Branching on symmetry in a 2-RDM bound: 11 electrons in 8 orbitals of VF₂O₂²⁻

VF₂O₂²⁻, tetrahedral at the metal. Bond lengths in Å: V–O4, V–O5 1.66. We keep 11 electrons in 8 delocalized ROHF/def2-SVP orbitals of the doublet, named by their main parts, and freeze the other 48. Filled in the mean field: 1 = p(F2), 2 = p(O4) − p(O5), 3 = πx(V–O4) − πx(V–O5), 4 = πx(V–O4) + πx(V–O5), 5 = p(O4) + p(O5). Half filled: 6 = d(V). Empty: 7 = dxy(V), 8 = dxz(V).

H = Σ h_pq E_pq + ½ Σ (pq|rs)(E_pq E_rs − δ_qr E_ps), where E_pq = a_p†a_q + b_p†b_q, and a and b annihilate up and down electrons. Our bounds are for this finite model, defined by these rounded integrals, with h_pq = h_qp, (pq|rs) = (qp|rs) = (rs|pq) and all others zero. Repulsion integrals under 5 were replaced by their mean field. All energies are in millihartree.
h11 = −2897, h22 = −3430, h33 = −3409, h44 = −3361, h55 = −3356, h66 = −3311, h77 = −3287, h88 = −3204, h12 = −2, h14 = −2, h16 = −46, h18 = −118, h26 = −60, h37 = −19, h46 = 10, h48 = −7, h57 = −10, h68 = 5
(11|11) = 823, (11|22) = 196, (11|33) = 202, (11|44) = 194, (11|55) = 188, (11|66) = 301, (11|77) = 280, (11|88) = 308, (22|22) = 428, (22|33) = 397, (22|44) = 395, (22|55) = 435, (22|66) = 344, (22|77) = 359, (22|88) = 342, (33|33) = 425, (33|44) = 422, (33|55) = 404, (33|66) = 350, (33|77) = 380, (33|88) = 352, (44|44) = 423, (44|55) = 404, (44|66) = 325, (44|77) = 353, (44|88) = 332, (55|55) = 453, (55|66) = 307, (55|77) = 335, (55|88) = 310, (66|66) = 754, (66|77) = 615, (66|88) = 662, (77|77) = 605, (77|88) = 577, (88|88) = 640
(18|18) = 21, (23|23) = 14, (24|24) = 15, (25|25) = 222, (26|26) = 16, (27|27) = 5, (28|28) = 5, (34|34) = 208, (35|35) = 16, (36|36) = 5, (37|37) = 78, (38|38) = 23, (45|45) = 15, (47|47) = 44, (48|48) = 35, (56|56) = 6, (67|67) = 24, (68|68) = 15, (78|78) = 28
(11|12) = 9, (11|14) = −9, (11|16) = −22, (11|18) = −72, (11|26) = 15, (11|37) = −39, (11|46) = −5, (11|48) = 25, (11|57) = 5, (22|16) = 6, (22|18) = 18, (22|26) = −9, (22|37) = 33, (22|48) = −20, (33|16) = 7, (33|18) = 19, (33|26) = −5, (33|37) = 39, (33|48) = −27, (44|16) = 7, (44|18) = 16, (44|26) = −9, (44|37) = 51, (44|48) = −31, (55|16) = 5, (55|18) = 15, (55|26) = −18, (55|37) = 52, (55|48) = −34, (66|12) = −7, (66|14) = 11, (66|16) = 17, (66|18) = 54, (66|26) = 69, (66|37) = −123, (66|48) = 87, (77|12) = −6, (77|14) = 8, (77|16) = 16, (77|18) = 44, (77|26) = 43, (77|37) = −99, (77|48) = 55, (88|12) = −6, (88|14) = 10, (88|16) = 14, (88|18) = 49, (88|26) = 54, (88|37) = −103, (88|48) = 79
(16|18) = 5, (18|26) = 6, (18|37) = −12, (18|48) = 9, (23|45) = 14, (23|58) = −5, (24|35) = 15, (24|57) = 6, (25|34) = 186, (25|38) = −55, (25|47) = 80, (25|56) = −33, (25|78) = −35, (26|37) = −26, (26|48) = 18, (27|45) = 6, (27|67) = 5, (34|38) = −59, (34|47) = 88, (34|56) = −27, (34|78) = −41, (35|57) = 6, (36|67) = −9, (37|48) = −47, (38|47) = −30, (38|56) = 9, (45|58) = −5, (47|56) = −13, (47|78) = −13

We want a narrow window on the energy E of the lowest doublet. Does symmetry help more than further positivity conditions? The variational 2-RDM (two-electron reduced density matrix) lower bound, or bootstrap, is a semidefinite program. Its unknowns are the one- and two-body moments (expectation values), and it minimizes ⟨H⟩ under conditions that the true state meets. The moments that it finds, the minimizer, need not be those of any state. They can be taken real, and averaged over spin rotations and the changes of orbitals' signs that leave H unchanged. For an open shell, averaging over rotations makes the program smaller but the bound weaker. We start with the sum rules ⟨N⟩ = 11, ⟨E_pq N⟩ = 11⟨E_pq⟩ and ⟨S²⟩ = ¾, and with ⟨O†O⟩ ≥ 0 for every O that removes two electrons (the P condition), adds two (Q) or moves one (G). Our plan from the start is to branch on a symmetry. In the first step we compare that with some cheap conditions, and then we set a target for the gap. At each later step we try further conditions, going on to larger ones, up to a limit, if none gains much. We shortlist them by their results, and from that list keep the cheapest that meets the target, or else the cheapest that gains at least half as much as the best.

For orbital 1, say, α1 = a1†a1, β1 = b1†b1, α1′ = 1 − α1, n1 = E11, m1 = 2 − n1, q1 = n1 − 1, S1 is its spin, and z1, s1 and d1 project on zero, single and double occupation. A configuration lists the number of electrons in each orbital. The upper bound comes from a trial state, here the lowest doublet eigenvector, at −18491.894. Its main configurations, with their weights rounded down, are 22222100 96.7%, 22022120 0.80%, 22122110 0.78%, 22112111 0.72%, 22202120 0.14%, 21122210 0.14%. Numbers are computed in floating point unless they are called proved. Proved bounds are rounded outwards. Unproved energies and gains can be off by 1 in their last digit, as we round them so that they add up. Working uses the printed numbers, an expectation value given without working uses the unrounded moments, and a 0 may be a small number rounded.

Step 1. P, Q and G give −18493.878, which leaves a gap of 1.984. We show a few of the moments, rounded, in units of 10⁻⁴. We mostly pick ones that differ a lot from the trial state's, or that a test below depends on.
moment | meaning | trial state | minimizer
n7 | electrons in dxy(V) | 378 | 473
q6 | excess electrons in d(V) | 32 | −52
z3 | orbital 3 empty | 88 | 94
m3n7 | holes in orbital 3 times electrons in dxy(V) | 506 | 620
S3·S6 | spin correlation of orbital 3 and d(V) | −44 | −103
E73 | an electron from orbital 3 to dxy(V) | −870 | −914
E83E74 | electrons from orbital 3 to dxz(V) and from orbital 4 to dxy(V) | 235 | 325
Against the trial state, the minimizer changes the terms of H that move no electrons by +2.56. Among the others, it saves most on moving an electron from orbital 3 to dxy(V) (−1.54), then two electrons from orbitals 3 and 4 to dxy(V) and dxz(V) (−0.67), then a pair from orbital 3 to dxy(V) (−0.53).

To find the numbered tests, we scan thousands of simple inequalities at the minimizer, and pick a few that it breaks, favouring short ones with a large estimated gain. For contrast, we sometimes add one that it meets.

(1) X = n7 − m3, the electrons in orbital 3 and dxy(V) less 2, takes integer values, so X² ≥ X.
⟨X⟩ = ⟨n7 − m3⟩ = 473 − 377 = 96
⟨X²⟩ = ⟨m3 + n7 + 2 z3 + 2 d7 − 2 m3n7⟩ = 377 + 473 + 2(94) + 2(125) − 2(620) = 48
⟨½X(X − 1)⟩ = ½(48) − ½(96) = −24, which is impossible. The trial state gives 32. Mixing in 24/56 ≈ 43% of the trial state would repair it, so alone it can close at most that much of the gap.

Erdahl's T1 condition is ⟨O†O + OO†⟩ ≥ 0 for any sum O of products of three annihilators. The three-body terms cancel. T2 is like T1, but for products of a creator followed by two annihilators. T2′ extends T2 by letting each of its two squares add its own single annihilators, on any of the same orbitals, to O. Three sets in braces give the orbitals for each of O's three factors. We can ask that a few orbitals have a positive reduced density matrix, with only the electron numbers and spins that the other orbitals can complete. Its higher moments are new unknowns, shared with any other condition on those orbitals.
A condition's cost is its number of Lagrange multipliers: one for an equation or inequality, and r(r + 1)/2 for each spin block with r rows, which makes 6304 for P, Q and G. Its least eigenvalue is that of its matrix at the current minimizer, in the moments' units, with a row for each distinct product of operators. Its gain is the rise in the bound when we add it and solve again. A density matrix has a row for each allowed state. Higher moments are chosen to make the least eigenvalue as large as possible, even where kept conditions share them.
To search for good orbitals for a type of condition, we estimate the gains of many choices, solve with up to three of the most promising, and list the best. Other candidates may just take the orbitals of a numbered test. In all we solve with 9 conditions, and list 6.
condition | cost | least eigenvalue | gain
(1) alone | 1 | – | 0.042
(1) for every choice of orbitals | 28 | – | 0.051
density matrices of {3,4,7}, {3,6,7}, {3,7,8} and {4,7,8} | 416 | −3.6 | 0.660
T1 on {6}{2,3,4,7,8}{2,3,4,6,7,8} | 520 | −44 | 0.620
T2 on {3,4,7,8}†{6}{1,3,4,7,8} | 1030 | −45 | 0.459
T2′ on {2,3,4,6,7}†{7,8}{6,7,8} | 1498 | −33 | 0.483

Now consider symmetry. Every term of H changes the number of electrons in {3,5,7} by an even amount, so an eigenstate can be taken to have a definite parity there, which is that of the number of singly occupied orbitals.
{3,5,7} is even in the trial state, which requires four inequalities. The minimizer does worst on s3 + s5 − s7 ≥ 0, with ⟨s3 + s5 − s7⟩ = 190 + 8 − 222 = −24, which shows that it mixes in the other parity.

We can add the density matrix of such a set with both parities, or branch: solve once with only its even states and once with only its odd ones, and take the lower of the two bounds.
orbitals | both parities | even | odd | gain
{3,5,7} | −18493.834 | −18493.619 | −18418.415 | 0.259
As planned, we branch on {3,5,7}, which gains less than the best of the conditions above, even though we put a low cap on their cost. The density matrix with both parities already gives 0.044 of that gain. Adding all of T1 instead would gain 0.985 at a cost of 15792. The odd branch is already above the trial state, so only the even one needs more work, and its gap is 1.725. We set a target of 0.2. From now on, a density matrix keeps only the states that can occur in that branch.

Step 2.
moment | meaning | trial state | minimizer
q6 | excess electrons in d(V) | 32 | −31
m3q6 | holes in orbital 3 times excess electrons in d(V) | 19 | −93
m4q6 | holes in orbital 4 times excess electrons in d(V) | 11 | −38
E73 | an electron from orbital 3 to dxy(V) | −870 | −901
E63² | a pair from orbital 3 to d(V) | −3 | −13

The negative eigenvalues of the whole T1 matrix, over spin orbitals, add up to −408 in those units, with most weight on products of the orbitals 367 (16%), 467 (14%), 368 (10%) and 667 (6%). Those of T2 add up to −1786, led by 7†38 (8%), 3†37 (5%), 7†67 (5%) and 6†37 (5%).

(2) An odd number of electrons in orbitals 3 and 4 leaves a net spin. With Y = m3 + m4 + 2 q6 − 1 and T = S3 + S4, Y + 2Tz is odd, so its square is at least 1, and averaging over rotations gives 3Y² + 4T² ≥ 3.
⟨Y²⟩ = ⟨5 − m3 − m4 − 4 q6 + 2 z3 + 2 z4 − 4 s6 + 2 m3m4 + 4 m3q6 + 4 m4q6⟩ = 50000 − 372 − 164 − 4(−31) + 2(101) + 2(26) − 4(9944) + 2(81) + 4(−93) + 4(−38) = 9704
⟨T²⟩ = ⟨¾ s3 + ¾ s4 + 2 S3·S4⟩ = ¾(170) + ¾(112) + 2(−48) = 115.5
⟨3Y² + 4T² − 3⟩ = 3(9704) + 4(115.5) − 30000 = −426, which is impossible. The trial state gives 533.

(3) An orbital that is empty or doubly occupied acts as a spin ½ (Anderson's pseudospin), which adding a pair flips. W = ¼[(n3 − 1)(n6 − 1) − (E36² + E63²)] is a product of the pseudospins of orbital 3 and d(V). It is ¼ or −¾ if neither is singly occupied, and otherwise 0. So W ≤ ¼(1 − s6).
⟨¼(1 − s6) − W⟩ = ⟨¼ − ¼ q6 − ¼ s6 + ¼ m3q6 + ½ E63²⟩ = 2500 − ¼(−31) − ¼(9944) + ¼(−93) + ½(−13) = −8, which is impossible. The trial state gives 4.6.

Braces limit O to some orbitals. Doublet or quartet limits O to that spin. A triangle inequality says that the probabilities of an occupation pattern on three spin orbitals and of its opposite have a nonnegative sum.
We solve with 13 conditions, and list 10.
condition | cost | least eigenvalue | gain
(3) for every choice of orbitals | 56 | – | 0.007
density matrix of {3,4,6} | 101 | −1.1 | 0.024
(2) for every choice of orbitals | 168 | – | 0.018
T2 on {3,7}†{2,6}{3,7} | 172 | −49 | 0.165
density matrices of {3,4,7}, {3,6,7}, {3,7,8} and {4,7,8} | 398 | −4.5 | 0.551
T2′ on {3,7}†{6,7}{2,3,6} | 520 | −51 | 0.201
doublet T2 on {3,6,7}†{2,3,7}{3,6,7} | 903 | −50 | 0.203
all triangle inequalities | 1120 | −2.7 | 0.000
quartet T2 on {3,4,6,7,8} | 1275 | −19 | 0.268
T1 on {6,7,8}{2,3,6,8}{2,4,6,7,8} | 1730 | −42 | 0.483
We keep the density matrices of {3,4,7}, {3,6,7}, {3,7,8} and {4,7,8}, and the gap falls to 1.174.

Step 3.
moment | meaning | trial state | minimizer
q6n8 | excess electrons in d(V) times electrons in dxz(V) | 10 | −38
S3·S6 | spin correlation of orbital 3 and d(V) | −44 | −74
S6·S8 | spin correlation of d(V) and dxz(V) | 0 | 23
E62 | an electron from orbital 2 to d(V) | 194 | 227
E73 | an electron from orbital 3 to dxy(V) | −870 | −889

The negative eigenvalues of T1 add up to −219, led by 468 (14%), 668 (11%), 368 (10%) and 667 (7%). Those of T2 add up to −944, led by 7†38 (4%), 8†68 (3%), 3†47 (3%) and 6†67 (3%).

(4) This tests the amplitude for moving an electron from orbital 2 to d(V) with the T1 operators u = a6b6a8, v = a2b6a8, w = a2a6b8 and x = b2a6a8, writing (u,v) for ⟨u†v + vu†⟩.
(u,u) = ⟨α6β6α8 + α6′β6′α8′⟩ = ⟨½ − ½ q6 − ½ s6 + ½ q6n8⟩ = −3, which is already impossible
(v,v) = ⟨α2β6α8 + α2′β6′α8′⟩ = ⟨¼ m2 + ¼ n8 − ¼ m2q6 − ¼ m2n8 + ¼ q6n8 − ⅓ S2·S6 + ⅓ S2·S8 − ⅓ S6·S8⟩ = 30
(w,w) = ⟨α2α6β8 + α2′α6′β8′⟩ = ⟨¼ m2 + ¼ n8 − ¼ m2q6 − ¼ m2n8 + ¼ q6n8 + ⅓ S2·S6 − ⅓ S2·S8 − ⅓ S6·S8⟩ = 27
(x,x) = ⟨β2α6α8 + β2′α6′α8′⟩ = ⟨¼ m2 + ¼ n8 − ¼ m2q6 − ¼ m2n8 + ¼ q6n8 − ⅓ S2·S6 − ⅓ S2·S8 + ⅓ S6·S8⟩ = 49
(u,v) = ⟨−a6†a2 + a6†a2β6 + a6†a2α8⟩ = ⟨−½ E62 + ½ E62n6 + ⅙ E62n8 − ⅙ E82E68⟩ = −11
(u,w) = ⟨a8†b6†b8a2⟩ = ⟨⅙ E62n8 + ⅓ E82E68⟩ = 2
(u,x) = ⟨b6†b2 − b6†b2α6 − b6†b2α8⟩ = ⟨½ E62 − ½ E62n6 − ⅓ E62n8 − ⅙ E82E68⟩ = 9
(v,w) = ⟨−a6†b8†b6a8⟩ = ⟨⅔ S6·S8⟩ = 15
(v,x) = ⟨−a2†b6†b2a6⟩ = ⟨⅔ S2·S6⟩ = −7
(w,x) = ⟨−a2†b8†b2a8⟩ = ⟨⅔ S2·S8⟩ = −3
For O = 5u + 2v − w − x, (O,O) = 25(−3) + 4(30) + 27 + 49 + 20(−11) − 10(2) − 10(9) − 4(15) − 4(−7) + 2(−3) = −247, which is impossible. The trial state gives 260.

We solve with 15 conditions, and list 10.
condition | cost | least eigenvalue | gain
(4) for every choice of orbitals | 336 | – | 0.013
T1 on {6}{3,4,7,8}{1,3,4,7,8} | 355 | −22 | 0.197
quartet T2 on {3,4,6,7,8} | 1275 | −7.7 | 0.151
doublet T2 on {1,3,4,7,8}†{6}{1,3,4,7,8} | 1275 | −23 | 0.154
density matrices of {3,4,7,8} and {4,6,7,8} | 1395 | −0.60 | 0.386
T2′ on {3,4,7,8}†{6}{1,3,4,7,8} | 1588 | −23 | 0.158
T2 on {1,3,4,7,8}†{6}{1,3,4,7,8} | 1600 | −23 | 0.162
T1 on {2,3,4,6,7,8} | 2695 | −22 | 0.344
T2 on {3,4,7,8}†{3,4,6}{6,7,8} | 2874 | −21 | 0.159
quartet T2 on {2,3,4,6,7,8} | 4095 | −8.1 | 0.237
We keep T1 on {6}{3,4,7,8}{1,3,4,7,8}, and the gap falls to 0.977.

Step 4.
moment | meaning | trial state | minimizer
n8 | electrons in dxz(V) | 138 | 176
q6 | excess electrons in d(V) | 32 | 1
s6 | d(V) singly occupied | 9963 | 9985
q6n8 | excess electrons in d(V) times electrons in dxz(V) | 10 | −23
E73 | an electron from orbital 3 to dxy(V) | −870 | −884
Against the trial state, the minimizer changes the terms of H that move no electrons by +1.46. Among the others, it saves most on moving an electron from orbital 3 to dxy(V) (−0.42), then a pair from orbital 4 to dxz(V) (−0.36), then two electrons from orbitals 2 and 4 to d(V) and dxz(V) (−0.33).

The negative eigenvalues of T1 add up to −174, led by 668 (15%), 266 (11%), 667 (10%) and 366 (10%). Those of T2 add up to −679, led by 7†66 (5%), 6†67 (5%), 6†36 (4%) and 4†66 (4%).

(5) X = m2 − q6, or 3 less the electrons in orbital 2 and d(V), takes integer values, so X² ≥ X.
⟨X⟩ = ⟨m2 − q6⟩ = 41 − 1 = 40
⟨X²⟩ = ⟨1 + m2 + 2 z2 − s6 − 2 m2q6⟩ = 10000 + 41 + 2(2) − 9985 − 2(16) = 28
⟨½X(X − 1)⟩ = ½(28) − ½(40) = −6, which is impossible. The trial state gives 8.3. So alone it can close at most 6/14.3 ≈ 42% of the gap.

(6) This tests the amplitude for moving an electron from orbital 4 to dxz(V) with the T1 operators u = a6b6a8, v = a4a6b6 and w = a4a8b8.
(u,u) = ⟨α6β6α8 + α6′β6′α8′⟩ = ⟨½ − ½ q6 − ½ s6 + ½ q6n8⟩ = 5000 − ½(1) − ½(9985) + ½(−23) = −4.5, which is already impossible
(v,v) = ⟨α4α6β6 + α4′α6′β6′⟩ = ⟨½ + ½ q6 − ½ s6 − ½ m4q6⟩ = 5000 + ½(1) − ½(9985) − ½(−16) = 16
(w,w) = ⟨α4α8β8 + α4′α8′β8′⟩ = ⟨½ m4 + d8 − ½ m4n8⟩ = ½(159) + 31 − ½(170) = 25.5
(u,v) = ⟨−a8†a4 + a8†a4α6 + a8†a4β6⟩ = ⟨½ E84q6⟩ = ½(−13) = −6.5
(u,w) = ⟨−a4†b8†b6a6⟩ = ⟨−½ E46E86⟩ = −½(10) = −5
(v,w) = ⟨a8†b8†b6a6⟩ = ⟨½ E86²⟩ = ½(−10) = −5
For O = 5u + 2v + w, (O,O) = 25(−4.5) + 4(16) + 25.5 + 20(−6.5) + 10(−5) + 4(−5) = −223, which is impossible. The trial state gives 176.

We solve with 8 conditions, and list 7.
condition | cost | least eigenvalue | gain
(5) alone | 1 | – | 0.006
(6) with any coefficients | 6 | −7.8 | 0.018
doublet T2 on {2,3,7}†{6}{2,6,7} | 120 | −19 | 0.055
T2 on {2,3,7}†{6}{2,6,7} | 141 | −19 | 0.055
all triangle inequalities | 1120 | −4.9 | 0.006
T1 on {2,6,7}{2,6,7,8}{2,3,4,6,7} | 1264 | −17 | 0.087
density matrices of {3,4,7,8} and {4,6,7,8} | 1395 | −0.33 | 0.275
We keep the density matrices of {3,4,7,8} and {4,6,7,8}, and the gap falls to 0.702.

Step 5.
moment | meaning | trial state | minimizer
n8 | electrons in dxz(V) | 138 | 173
q6 | excess electrons in d(V) | 32 | 2
s6 | d(V) singly occupied | 9963 | 9984
E62 | an electron from orbital 2 to d(V) | 194 | 207
E73 | an electron from orbital 3 to dxy(V) | −870 | −884

The negative eigenvalues of T1 add up to −110, led by 667 (16%), 668 (12%), 466 (10%) and 266 (9%). Those of T2 add up to −473, led by 7†66 (6%), 6†67 (5%), 3†66 (5%) and 6†36 (4%).

(7) This tests the amplitude for moving two electrons from orbital 4 and d(V) to orbital 2 and dxz(V) with the T1 operators u = a4a6b6, v = a6b6a8, w = a2b6a8 and x = b2a6a8.
(u,u) = ⟨α4α6β6 + α4′α6′β6′⟩ = ⟨½ + ½ q6 − ½ s6 − ½ m4q6⟩ = 8
(v,v) = ⟨α6β6α8 + α6′β6′α8′⟩ = ⟨½ − ½ q6 − ½ s6 + ½ q6n8⟩ = 3
(w,w) = ⟨α2β6α8 + α2′β6′α8′⟩ = ⟨¼ m2 + ¼ n8 − ¼ m2q6 − ¼ m2n8 + ¼ q6n8 − ⅓ S2·S6 + ⅓ S2·S8 − ⅓ S6·S8⟩ = 44
(x,x) = ⟨β2α6α8 + β2′α6′α8′⟩ = ⟨¼ m2 + ¼ n8 − ¼ m2q6 − ¼ m2n8 + ¼ q6n8 − ⅓ S2·S6 − ⅓ S2·S8 + ⅓ S6·S8⟩ = 47
(u,v) = ⟨−a8†a4 + a8†a4α6 + a8†a4β6⟩ = ⟨½ E84q6⟩ = −4
(u,w) = ⟨−a2†a8†a6a4⟩ = ⟨−⅙ E24E86 + ⅙ E84E26⟩ = 19
(u,x) = ⟨−a8†b2†b6a4⟩ = ⟨−⅙ E24E86 − ⅓ E84E26⟩ = −18
(v,w) = ⟨−a6†a2 + a6†a2β6 + a6†a2α8⟩ = ⟨−½ E62 + ½ E62n6 + ⅙ E62n8 − ⅙ E82E68⟩ = −12
(v,x) = ⟨b6†b2 − b6†b2α6 − b6†b2α8⟩ = ⟨½ E62 − ½ E62n6 − ⅓ E62n8 − ⅙ E82E68⟩ = 11
(w,x) = ⟨−a2†b6†b2a6⟩ = ⟨⅔ S2·S6⟩ = −8
For O = 2u − 2v − w + x, (O,O) = 4(8) + 4(3) + 44 + 47 − 8(−4) − 4(19) + 4(−18) + 4(−12) − 4(11) − 2(−8) = −57, which is impossible. The trial state gives 112.

(8) Let T = S2 + S5 + S6, the spin of orbitals 2, 5 and 6, and X = s6 − s2 − s5. If just 6 is singly occupied, X = 1 and a spin is left over, so T² ≥ ¾. Otherwise X ≤ 0. So T² ≥ ¾X.
⟨T² − ¾X⟩ = ⟨(3/2) s2 + (3/2) s5 + 2 S2·S5 + 2 S2·S6 + 2 S5·S6⟩ = (3/2)(33) + (3/2)(9) + 2(0) + 2(−13) + 2(−3) = 31, so it holds. The trial state gives 56.

We solve with 16 conditions, and list 12.
condition | cost | least eigenvalue | gain
T1 on {6}{2,6}{4,8} | 24 | −9.5 | 0.037
(8) for every choice of orbitals | 168 | – | 0.000
T1 on {6,8}{2,5,6,8}{3,4,7,8} | 1143 | −13 | 0.058
T2 on {2,3,6,7}†{2,6}{3,6,7} | 1200 | −22 | 0.063
T2′ on {2,3,4,7,8}†{6}{2,3,5,6,7,8} | 2740 | −19 | 0.066
T1 on {2,3,6,8}{3,4,7,8}{2,4,5,6,7,8} | 5026 | −17 | 0.092
T1 on {2,3,4,5,6,7,8} | 6958 | −17 | 0.103
T2′ on {2,3,4,6,7} | 10455 | −29 | 0.087
T2′ on {2,3,6,7,8} | 10455 | −28 | 0.087
all of T1 | 15792 | −17 | 0.137
T2′ on {2,3,4,6,7,8}†{3,4,6,7}{2,3,4,6,7,8} | 24480 | −32 | 0.271
T2 on {2,3,4,6,7,8}†{2,3,4,7,8}{2,3,6,7,8} | 25005 | −15 | 0.167
We keep all of T1, and the gap falls to 0.565.

Step 6.
moment | meaning | trial state | minimizer
n8 | electrons in dxz(V) | 138 | 167
q6 | excess electrons in d(V) | 32 | 6
n7n8 | electrons in dxy(V) times electrons in dxz(V) | 84 | 122
E73 | an electron from orbital 3 to dxy(V) | −870 | −882
E62E84 | electrons from orbital 2 to d(V) and from orbital 4 to dxz(V) | −327 | −381

The negative eigenvalues of T2 add up to −168, led by 6†67 (5%), 7†38 (5%), 3†57 (4%) and 6†36 (4%).

condition | cost | least eigenvalue | gain
T2′ on {2,3,4,6,7,8}†{3,4,6,7}{2,3,4,6,7,8} | 24480 | −13 | 0.165
quartet T2 | 25200 | −1.5 | 0.064
T2 on {2,3,5,6,7}†{2,3,4,5,6}{3,4,6,7,8} | 25675 | −3.9 | 0.037
T2′ on {2,3,4,5,6,7,8}†{2,4,7,8}{3,6,7,8} | 26341 | −9.7 | 0.192
We keep T2′ on {2,3,4,6,7,8}†{3,4,6,7}{2,3,4,6,7,8}, and the gap falls to 0.400.

We stop here, at our limit of six steps.

The bound falls short of the target. Without branching, the same additions and the density matrix of {3,5,7} with both parities would leave 0.437. For comparison, the even branch would leave 0.930 with all of T1 at a cost of 15792, or 0.072 with all of T2′ at a cost of 164856.

For the member of the multiplet with Sz = S, which S₊ annihilates, instead of the average over rotations, P, Q and G alone would cost 18200 and leave an energy gap of 0.431.

For the conditions that we kept, the Lagrange multipliers write H as a constant plus terms with nonnegative expectation values (a sum-of-squares certificate, too long to print). Rounding them and the trial state, checking in exact arithmetic and rounding the result outwards proves that the odd branch is at least −18418.415, and that −18492.295 ≤ E ≤ −18491.894.
Evaluating the certificate in the trial state shows where the remaining gap is, rounded so as to add up: 0.057 in Q, 0.128 in G, 0.001 in the density matrix of {3,5,7}, 0.001 in the density matrices of {3,4,7}, {3,6,7}, {3,7,8} and {4,7,8}, 0.048 in the density matrices of {3,4,7,8} and {4,6,7,8}, 0.038 in all of T1 and 0.127 in T2′ on {2,3,4,6,7,8}†{3,4,6,7}{2,3,4,6,7,8}. The other conditions have under 0.001 each.